Ground-state phase diagram of the lattice gas on the bcc lattice

The infinite bcc lattice consists of the integer points (x, y, z) with all three coordinates even or all odd, with metric R² = x² + y² + z². Each site has an occupation n = 0 or 1, and H = Σ V nᵢnⱼ + Σ W nᵢnⱼnₖ − Σ μ nᵢ, counting each pair once, with couplings labelled by symmetry class. W acts on every image of the triangle (0,0,0), (2,0,0), (1,1,1) (12 per site).

class | R² | example | pairs per site
1 | 3 | (0,0,0) to (1,1,1) | 4

Bound the ground-state energy per site, E₀, for all real V₁, W and μ.

With spatial averages θ = ⟨n⟩, P = ⟨nᵢnⱼ⟩ and T = ⟨nᵢnⱼnₖ⟩, the energy per site is E = −μθ + 4V₁P₁ + 12WT. An inequality that holds in every state of a small cluster can be averaged over all the cluster's symmetry images. That makes it a linear constraint on these moments in any configuration, periodic or not. Below, a, b, c, … are the values on a cluster's sites, in order, and brackets give the classes of their pairs.

On the pair a (0,0,0), b (1,1,1) [in class 1], L₁ = ⟨(1−a)(1−b)⟩ = 1 − 2θ + P₁ ≥ 0.
On the triangle a (0,0,0), b (2,0,0), c (1,1,1) [ac, bc in class 1; abc in T], ⟨ac(1−b) + bc(1−a)⟩ = 2P₁ − 2T, so L₂ = P₁ − T ≥ 0.
On the sites of L₂, L₃ = ⟨c(1−a)(1−b)⟩ = θ − 2P₁ + T ≥ 0.
On the tetrahedron a (0,0,0), b (2,0,0), c (1,−1,1), d (1,1,1), add these lines, whose means follow the arrows:
  −(a + b + c + d) → −4θ
  abc + abd + acd + bcd → 4T
Over 2⁴ states the least sum is −2, so L₄ = 1 − 2θ + 2T ≥ 0.

These, with the obvious T ≥ 0, enclose a polytope with 5 vertices. As E is linear, its least value at a vertex bounds E₀ from below.

vertex | k with Lₖ = 0 | θ | P₁ | T | E
I | 1, 2, 3 | 1 | 1 | 1 | 4V₁ + 12W − μ
II | 2, 3 | 0 | 0 | 0 | 0
III | 1, 2, 4 | 1/2 | 0 | 0 | −μ/2
IV | 1, 3, 4 | 3/4 | 1/2 | 1/4 | (8V₁ + 12W − 3μ)/4
V | 3, 4 | 1/2 | 1/4 | 0 | (2V₁ − μ)/2

Periodic structures realize these:
I: the full lattice.
II: the empty lattice.
III: particles only where x ≡ 0 mod 2 (2-site cell, B2 order).
IV: vacancies only where x + y + z ≡ 0 mod 4 (4-site cell, D0₃ order).
V: particles only where x + y + z ≡ 0, 1 mod 4 (4-site cell, B32 order).

As all 5 are realized, the bound is always exact. A realized vertex is a ground state wherever no adjacent vertex (in brackets) is lower:
I: μ ≥ 4V₁ + 12W (II), μ ≥ 8V₁ + 24W (III), μ ≥ 8V₁ + 36W (IV).
II: 4V₁ + 12W ≥ μ (I), μ ≤ 0 (III), 2V₁ ≥ μ (V).
III: 8V₁ + 24W ≥ μ (I), μ ≥ 0 (II), 8V₁ + 12W ≥ μ (IV), V₁ ≥ 0 (V).
IV: 8V₁ + 36W ≥ μ (I), μ ≥ 8V₁ + 12W (III), μ ≥ 4V₁ + 12W (V).
V: μ ≥ 2V₁ (II), V₁ ≤ 0 (III), 4V₁ + 12W ≥ μ (IV).

The last table starts from the box in which each moment has its own range, and admits the Lₖ by cluster size. It counts the region's vertices and those that a structure realizes. The searches whose results were kept took 0.01 s, with candidate clusters and inequalities already listed.

inequalities | vertices | realized | relative volume
none | 8 | 2 | 38.4
up to 2 sites | 8 | 3 | 28.8
up to 3 sites | 4 | 3 | 1.07
up to 4 sites | 5 | 5 | 1.00